Local-energy lower bounds in the S sector of charges −2, −3, +4 with masses 4, 1, 3

Particles 1, 2 and 3 have charges −2, −3, +4 and masses 4, 1, 3, and move in continuous space. With ħ = 1,
H = p₁²/8 + p₂²/2 + p₃²/6 − 8/r₁ − 12/r₂ + 6/r₁₂,
where r₁ and r₂ are measured from particle 3 and p₃ = −p₁ − p₂.
The S sector has L = 0 and even parity. Its continuum starts at E∞ = −384/7, the 1s energy of the pair (1, 3), whose reduced mass is 12/7. Bound the bottom E₁ of its spectrum from below without knowing any higher level, with gaps relative to the binding energy B = E∞ − E₁.

Bounds and the final range are rounded outwards (lower ends down, upper ends up). Gaps come from the printed numbers.

Barta's inequality. Take φ = exp(−S), which needn't be normalizable. Writing ψ = φf gives ⟨H⟩ = ∫ |φ|² Σᵢ|∇ᵢf|²/(2mᵢ) + ⟨Hφ/φ⟩, so E₁ is at least the infimum of the local energy Hφ/φ = V + Σᵢ(ΔᵢS − |∇ᵢS|²)/(2mᵢ). The poles of the potential V cancel if S's slope in each distance is exactly that pair's reduced mass times its attraction, here (12/7) × 8, 0.75 × 12 and −0.8 × 6. That gives S₀ = (96/7)r₁ + 9r₂ − 4.8r₁₂ and, with θᵢ the angle at particle i,
Hφ/φ = −4314/35 + (576/35) cos θ₁ + 43.2 cos θ₂ − (288/7) cos θ₃.
This is least on a straight line, since a stationary triangle would need all three cosines' coefficients to share a strict sign. With particle 1, 2 or 3 in the middle it is −4818/35, −1338/7 or −786/35, so E₁ ≥ −1338/7. Dropping the repulsion and p₃² gives −200, which is worse. From above, 126 Hylleraas terms give E₁ ≤ −74.531, which sets the scale B ≈ 19.67.

Cubic corrections. Take S = S₀ + P/(ℓ² + r₁² + r₂²) with ℓ = 0.3, where the cubic P leaves those slopes unchanged wherever two particles meet. Hφ/φ is concave in P, so the best P solves a convex problem. Its terms were dropped one at a time, always the one least missed on a sample of triangles. The table admits them in the reverse order, and gives the best bound so far:
term added | E₁ ≥ | gap/B
r₁₂² | −1338/7 | 5.9
r₁(r₂² − r₁₂²) | −148 | 3.7
r₂³ | −130.5 | 2.8
r₁³ | −128 | 2.7
r₁₂³ | −124.7 | 2.6
r₂(r₁² − r₁₂²) | −120.8 | 2.4
[r₁r₂(r₁ + r₂ − r₁₂) + r₁₂(r₁² + r₂²)/2] | −110.8 | 1.8
r₂² | −107.9 | 1.7
r₁² | −106.8 | 1.6
r₁₂(r₁² − r₂²) | −105.9 | 1.6
With all the terms, ℓ = 0.06 gives −115.9, ℓ = 0.1 gives −111.4 and ℓ = 0.7 gives −122.5.

Certificates. Clearing denominators turns Hφ/φ − E into a polynomial of degree 11, and its Bernstein coefficients are checked to be nonnegative on boxes of size and shape that cover all triangles, however large. With P's coefficients rounded, which can cost a little,
P = 1.1r₁₂² − 4.3r₁(r₂² − r₁₂²) proves E₁ ≥ −148.5;
P = 1.8r₁₂² − 1.7r₁³ − 3.3r₂³ − 1.6r₁(r₂² − r₁₂²) proves E₁ ≥ −129.3;
P = 0.54r₂² + 1.9r₁₂² − 9.59r₁³ − 8.23r₂³ − 5.06r₁₂³ − 6.93r₁(r₂² − r₁₂²) − 5.25r₂(r₁² − r₁₂²) + 8.37[r₁r₂(r₁ + r₂ − r₁₂) + r₁₂(r₁² + r₂²)/2] proves E₁ ≥ −107.9. On a few triangles, the local energy of S₀ compares as follows with that for the last P, whose three parts use the unrounded slopes:
r₁, r₂, r₁₂ | Hφ/φ for S₀ | S's three slopes | V | terms linear in S | quadratic term | Hφ/φ
0.1, 0.2, 0.1 | −138 | 12.9, 5.22, −0.381 | −80 | 101 | −89 | −68
0.1, 0.2, 0.3 | −22 | 14.0, 5.99, 1.35 | −120 | 98 | −67 | −89
0.2, 0.1, 0.1 | −191 | 8.13, 9.36, −0.141 | −100 | 156 | −104 | −48
0.2, 0.3, 0.4 | −64 | 11.9, 3.55, 2.03 | −65 | 27 | −60 | −98
0.2, 1, 1 | −83 | 15.7, 1.18, −0.755 | −46 | 44 | −72 | −74
0.4, 0.5, 0.1 | −138 | 11.0, 4.33, −2.10 | 16 | 4 | −63 | −43
0.5, 0.2, 0.4 | −148 | 3.56, 9.92, 3.30 | −61 | 76 | −76 | −61
0.6, 0.8, 1 | −79 | 11.7, 2.77, 0.249 | −22.33 | 3.61 | −46.34 | −65.06

What holds the cubic bound down at ℓ = 0.3. The dual optimum (uncertified) is a distribution over the triangles where Hφ/φ is least. Each row merges nearby triangles and shows the heaviest:
weight | r₁, r₂, r₁₂
50% | 0.184, 0.184, 0.306
20% | 0.0677, 0.0677, ≈ 0 (flat)
13% | 0.003, 0.167, 0.164 (flat)
10% | infinitely large, as 1.00 : 1.00 : ≈ 0 (flat)
5% | infinitely large, as 1.00 : ≈ 0 : 1.00 (flat)
2% | 0.173, ≈ 0, 0.173 (flat)
< 1% | all others

Higher degrees. Take S = S₀ + P/(ℓ² + r₁² + r₂²)ⁿ, with P of degree 2n + 1 and ℓ from a coarse scan:
n | coefficients | ℓ | E₁ ≥ | gap/B | seconds
1 | 10 | 0.3 | −105.9 | 1.6 | 0.8
2 | 40 | 0.2 | −78.67 | 0.21 | 4
3 | 98 | 0.1 | −75.345 | 0.041 | 40
So −75.345 ≤ E₁ ≤ −74.531. The binding energy lies between 19.673 and 20.488.